The quadrupole moment Θ_xx of PbH₂ from energy bounds alone

PbH₂ lies in the yz plane, with z pointing from Pb along the bisector of its two equal bonds. It has Pb–H = 1.87 Å and ∠HPbH = 90°. Ĥ is the Coulomb Hamiltonian of 6 electrons (18 more are frozen) in 9 orbitals: 5a₁² 3b₂² 6a₁² of Hartree–Fock (RHF) in def2-TZVP (whose core potential replaces a further 60 electrons, not counted in the labels), and the span of their 6 most occupied MP2 natural virtuals. Its rounded integrals define a finite-basis problem, not the continuum one. Energies are in mEh, with totals counted from E(RHF) = −192.952 Eh. The Fock levels are 5a₁ −640, 3b₂ −384, 6a₁ −327, 3b₁ 123, 4b₂ 260, 7a₁ 338, 8a₁ 474, 9a₁ 549 and 5b₂ 577. Percentages are uncertified weights of vectors in excitations i → a of the RHF determinant (only the largest are listed).

ψ is the lowest of 782 ¹A₁ states (in C₂v), and A is the quadrupole moment Θ_xx, ½Σq(3x² − r²) over all charges q, about the centre of nuclear charge (in ea₀²). Operators are projected on these states. Enclose ⟨A⟩ in ψ from the concavity of the lowest energy of Ĥ + λA, using a sharp floor under the second level and these trial states, found anew at each λ in fixed orbitals: configuration interaction truncated by excitation rank. Bounds are rounded outwards. Widths are taken from the printed bounds; other table entries, intermediate steps and diagnostics use unrounded values.

As exceptions, the worked example's bounds on ⟨A⟩, its δ, each λ* and ratios quoted in the text come from the printed numbers. The Ritz bound U is rounded up, and Temple's L down.

Shell by shell, RHF gives −12.043 (nuclei and frozen electrons) + 2×1.288 (5a₁) + 2×4.652 (3b₂) + 2×3.296 (6a₁) ≈ 6.43. A's spectrum lies between A₋ = −14.3 and A₊ = 31.6. With ψ as a trial state, the lowest ¹A₁ level of Ĥ + λ(A − 6.4) obeys E₀(λ) ≤ E₀(0) + λ(⟨A⟩ − 6.4). So ⟨A⟩ is enclosed by a Ritz bound U ≥ E₀(0) and Temple's L = E − σ²/(β − E) ≤ E₀(±λ), where E and σ are a trial state's mean energy and spread. β is the second level (at λ = 0, 46% 3b₂ → 4b₂) rounded down, and is proved by an untimed Cholesky factorization after lifting the lowest state. λ is in mEh per ea₀².

CISDT (263 functions) has U = −59.19. At λ = 10, L = −66.340 − 63.183²/(260 + 66.340) ≈ −78.58, so ⟨A⟩ ≥ 6.4 + (−78.58 + 59.19)/10 ≈ 4.4. At λ = −10, L = −62.839 − 57.860²/(326 + 62.839) ≈ −71.45, so ⟨A⟩ ≤ 6.4 + (−59.19 + 71.45)/10 ≈ 7.7.
λ | E | σ | β | L | ⟨A⟩
−50 | −191.32 | 44.0 | 212 | −196.12 | ≤ 9.2
−20 | −77.65 | 52.3 | 316 | −84.61 | ≤ 7.7
−10 | −62.84 | 57.9 | 326 | −71.45 | ≤ 7.7
−5 | −59.64 | 60.0 | 327 | −68.97 | ≤ 8.4
−2 | −59.05 | 61.1 | 326 | −68.74 | ≤ 11.2
0 | −59.19 | 61.6 | 325 | −69.09 | –
2 | −59.77 | 62.1 | 322 | −69.89 | ≥ 1.0
5 | −61.44 | 62.7 | 309 | −72.05 | ≥ 3.8
10 | −66.34 | 63.2 | 260 | −78.58 | ≥ 4.4
20 | −83.89 | 63.2 | 147 | −101.22 | ≥ 4.2
50 | −240.27 | 131 | −185 | −549.98 | ≥ −3.5

Summed over excited states, the uncertified curvature −E₀″(0) is χ = 2×3.19²/484 (47% 6a₁ → 7a₁) + 2×1.81²/581 (69% 6a₁ → 8a₁) + 2×1.52²/645 (53% 6a₁ → 9a₁) + 2×2.97²/741 (69% 3b₂ → 5b₂) + … ≈ 0.107. If the uncertainty δ = U − L(0) = 9.90 and χ stayed constant, ±λ would give a width of 2δ/λ + χλ, which is least, 2.9, at λ* = √(19.80/0.107) ≈ 14. Of the actual 3.3, rounding aside, about 54% comes from the errors of L, 34% from curvature and the rest from the error of U.

For each trial space, trying round λ in a range set by λ*, the excitation gap and A's spread, and with the width in units of 0.237, the distance from RHF's 6.430 to the uncertified true 6.193:
trial | dimension | ms each | δ | λ* | best λ tried | lower | upper | width
RHF | 1 | <0.1 | 200 | 61 | 10, −20 | A₋ | 20 | 140
CISD | 77 | 0.7 | 12 | 15 | ±10 | 3.9 | 8.1 | 18
CISDT | 263 | 5 | 9.9 | 14 | ±10 | 4.4 | 7.7 | 14
CISDTQ | 552 | 25 | 0.18 | 1.8 | ±2 | 5.99 | 6.40 | 1.7
CISDTQ5 | 726 | 53 | 0.12 | 1.5 | ±2 | 6.02 | 6.36 | 1.4

From CISDT to CISDTQ5, δ shrinks 82-fold and the width 9.7-fold. The RHF value, 6.4304, is first excluded by CISDTQ, and CISDTQ5 proves that correlation in this space lowers ⟨A⟩ by 0.07 to 0.42 ea₀². ⟨A⟩ is positive, as CISD is the first to prove. Of the uncertified shift, −0.237, changes of occupation (chiefly 3b₂ −0.046, 6a₁ −0.057, 3b₁ +0.030, 4b₂ +0.041 and 7a₁ +0.034) supply −0.104. The other −0.133 is off-diagonal, A_pq times the density matrix, with its largest terms from 5a₁–7a₁ (2×2.26×(−0.0252) ≈ −0.11), 3b₂–4b₂ (2×2.29×(−0.0224) ≈ −0.10) and 6a₁–7a₁ (2×1.93×0.0170 ≈ 0.066).

Varying Pb–H, with new orbitals, CISDTQ5 gives:
Pb–H | RHF value | β − U | δ | λ | lower | upper
1.60 Å | 5.78 | 425 | 0.069 | ±2 | 5.52 | 5.72
1.87 Å | 6.43 | 386 | 0.12 | ±2 | 6.02 | 6.36
2.20 Å | 7.71 | 294 | 0.25 | ±2 | 6.90 | 7.57
2.50 Å | 9.3 | 226 | 0.53 | ±2 | 7.7 | 9.0
3.00 Å | 12.67 | 132 | 2.5 | 5, −2 | 8.4 | 11.9

So ⟨A⟩ rises at each step up to 2.50 Å.